A particle in a polyiamond of 35 triangles

·· ▼A ▲B ·· ▲C ▼D ▲E ·· ··
▼F ▲G ▼H ▲I ▼J ▲K ▼L ▲M ▼N
·· ▼O ▲P ▼Q ▲R ▼S ▲T ▼U ··
▼V ▲W ▼X ▲Y ▼Z ▲a ▼b ·· ··
▲c ▼d ▲e ▼f ·· ▼g ▲h ▼i ··

These equilateral triangles of side 1 are joined along their common edges. Bound the lowest eigenvalue λ₁ of the continuum −∇² with hard walls. Then enclose the next levels.

Bounds are rounded outwards (lower ones down, upper ones up), and the tabulated levels μ are rounded down. Gaps and ratios come from the printed bounds.

The area is 35√3/4, so Faber–Krahn gives λ₁ ≥ 1.198. Along the three lattice directions, chord lengths ℓ are at most (5, 5, 5) in I; (5, 5, 4) in Q, R and Z; (5, 4, 4) in P, X, Y and a. Each chord costs at least π²/ℓ², |∇ψ|² is 2/3 of the three squared derivatives' sum, and no triangle, listed or not, has a smaller Σ1/ℓ² than the first, so λ₁ ≥ (2π²/3)(1/25 + 1/25 + 1/25) ≥ 0.7895.

Crouzeix–Raviart functions are linear on each triangle and match only at edge midpoints. Their lowest level μ obeys μu = 16u − 4s, where s sums u over the other edges of an edge's two triangles. By Collatz–Wielandt, the largest s/u for any positive u on the 41 inner edges bounds μ from below:

edge | u | s | s/u ≤
AB | 8 | 27 | 3.375
BH | 27 | 8 + 35 + 55 = 98 | 3.630
CD | 14 | 38 + 12 = 50 | 3.572
CJ | 38 | 14 + 63 + 61 = 138 | 3.632
DE | 12 | 14 + 27 = 41 | 3.417
EL | 27 | 12 + 52 + 32 = 96 | 3.556
FG | 18 | 35 + 27 = 62 | 3.445
GH | 35 | 27 + 18 + 27 + 55 = 127 | 3.629
GO | 27 | 18 + 35 + 44 = 97 | 3.593
HI | 55 | 27 + 35 + 63 + 75 = 200 | 3.637
IJ | 63 | 38 + 55 + 75 + 61 = 229 | 3.635
IQ | 75 | 55 + 63 + 72 + 83 = 273 | 3.640
JK | 61 | 38 + 63 + 52 + 69 = 222 | 3.640
KL | 52 | 27 + 61 + 69 + 32 = 189 | 3.635
KS | 69 | 61 + 52 + 79 + 59 = 251 | 3.638
LM | 32 | 27 + 52 + 15 + 22 = 116 | 3.625
MN | 15 | 32 + 22 = 54 | 3.600
MU | 22 | 32 + 15 + 32 = 79 | 3.591
OP | 44 | 27 + 72 + 59 = 158 | 3.591
PQ | 72 | 75 + 44 + 59 + 83 = 261 | 3.625
PX | 59 | 44 + 72 + 44 + 55 = 215 | 3.645
QR | 83 | 75 + 72 + 79 + 76 = 302 | 3.639
RS | 79 | 69 + 83 + 76 + 59 = 287 | 3.633
RZ | 76 | 83 + 79 + 61 + 54 = 277 | 3.645
ST | 59 | 69 + 79 + 32 + 34 = 214 | 3.628
TU | 32 | 22 + 59 + 34 = 115 | 3.594
Tb | 34 | 59 + 32 + 32 = 123 | 3.618
VW | 19 | 44 + 25 = 69 | 3.632
WX | 44 | 59 + 19 + 25 + 55 = 158 | 3.591
Wd | 25 | 19 + 44 + 11 + 14 = 88 | 3.520
XY | 55 | 59 + 44 + 61 + 36 = 200 | 3.637
YZ | 61 | 76 + 55 + 36 + 54 = 221 | 3.623
Yf | 36 | 55 + 61 + 14 = 130 | 3.612
Za | 54 | 76 + 61 + 32 + 26 = 195 | 3.612
ab | 32 | 34 + 54 + 26 = 114 | 3.563
ag | 26 | 54 + 32 + 8 = 94 | 3.616
cd | 11 | 25 + 14 = 39 | 3.546
de | 14 | 25 + 11 + 14 = 50 | 3.572
ef | 14 | 36 + 14 = 50 | 3.572
gh | 8 | 26 + 3 = 29 | 3.625
hi | 3 | 8 | 2.667

So μ ≥ 16 − 4×277/76 = 27/19, from RZ. Liu's bound 1/λ₁ ≤ 1/μ + (0.1893h)² allows for what such functions miss on triangles of side h. With h = 1 it gives λ₁ ≥ 1.352. From above, take a continuous piecewise linear ψ with these values on the lattice with h = 1/2, where dots lie on the wall:

     ·   ·   ·       ·   ·   ·
       ·   1   ·   ·   4   4   ·
 ·   ·   ·   3   ·   8  10   7   ·   ·   ·
   ·   2   6  10  13  16  13   8   3   ·
     ·   5  12  17  20  18  13   6   ·
       ·   8  16  20  20  16   8   ·
 ·   ·   ·  11  16  17  15   9   ·
   ·   2   6  10  11  10   7   ·
     ·   3   6   6   ·   3   ·   ·   ·
   ·   1   2   3   ·   ·   1   0   ·
 ·   ·   ·   ·   ·       ·   ·   ·

With Σψ² = 5376 and Σψψ′ = 14238 over neighbouring pairs, λ₁ ≤ 32(16128 − 14238)/(16128 + 14238) ≤ 1.992. On finer meshes, the same two methods give:

h | edges | μ | lower | upper | gap/upper | time
1/2 | 187 | 1.674 | 1.649 | 1.981 | 17% | 10 ms
1/4 | 794 | 1.750 | 1.743 | 1.870 | 6.8% | 30 ms
1/8 | 3268 | 1.782 | 1.780 | 1.831 | 2.8% | 80 ms
1/16 | 13256 | 1.795 | 1.794 | 1.816 | 1.2% | 1.5 s (also bounding λ₂ to λ₉)

The finest mesh also proves λ₂ ≥ ρ = 3.74. For a normalized trial state u of energy Λ < ρ and a field σ with div σ = −Λu, let η² = ∫|σ − ∇u|². Lehmann–Goerisch gives 1/λ₁ ≤ 1/Λ + ρη²/(Λ²(ρ − Λ)).

degree | triangles | η² | lower | upper Λ | gap/upper | time
2 | 140 | 0.039 | 1.759 | 1.833 | 4.0% | 20 ms
4 | 140 | 0.0102 | 1.791 | 1.8115 | 1.1% | 30 ms
2 | 296, graded | 0.00506 | 1.7998 | 1.8096 | 0.54% | 30 ms
4 | 452, graded | 4.8×10⁻⁵ | 1.805110 | 1.805203 | 0.0052% | 80 ms

With λ₆ ≥ 8.78 and five trial states of degree 4, the matrix form of the same bound gives:

level | Liu, h = 1/16 | lower | upper | upper over λ₁'s
2 | 3.747 | 3.76316 | 3.76340 | 2.08
3 | 4.782 | 4.81346 | 4.81410 | 2.67
4 | 5.721 | 5.73975 | 5.74008 | 3.18
5 | 7.770 | 7.7962 | 7.7975 | 4.32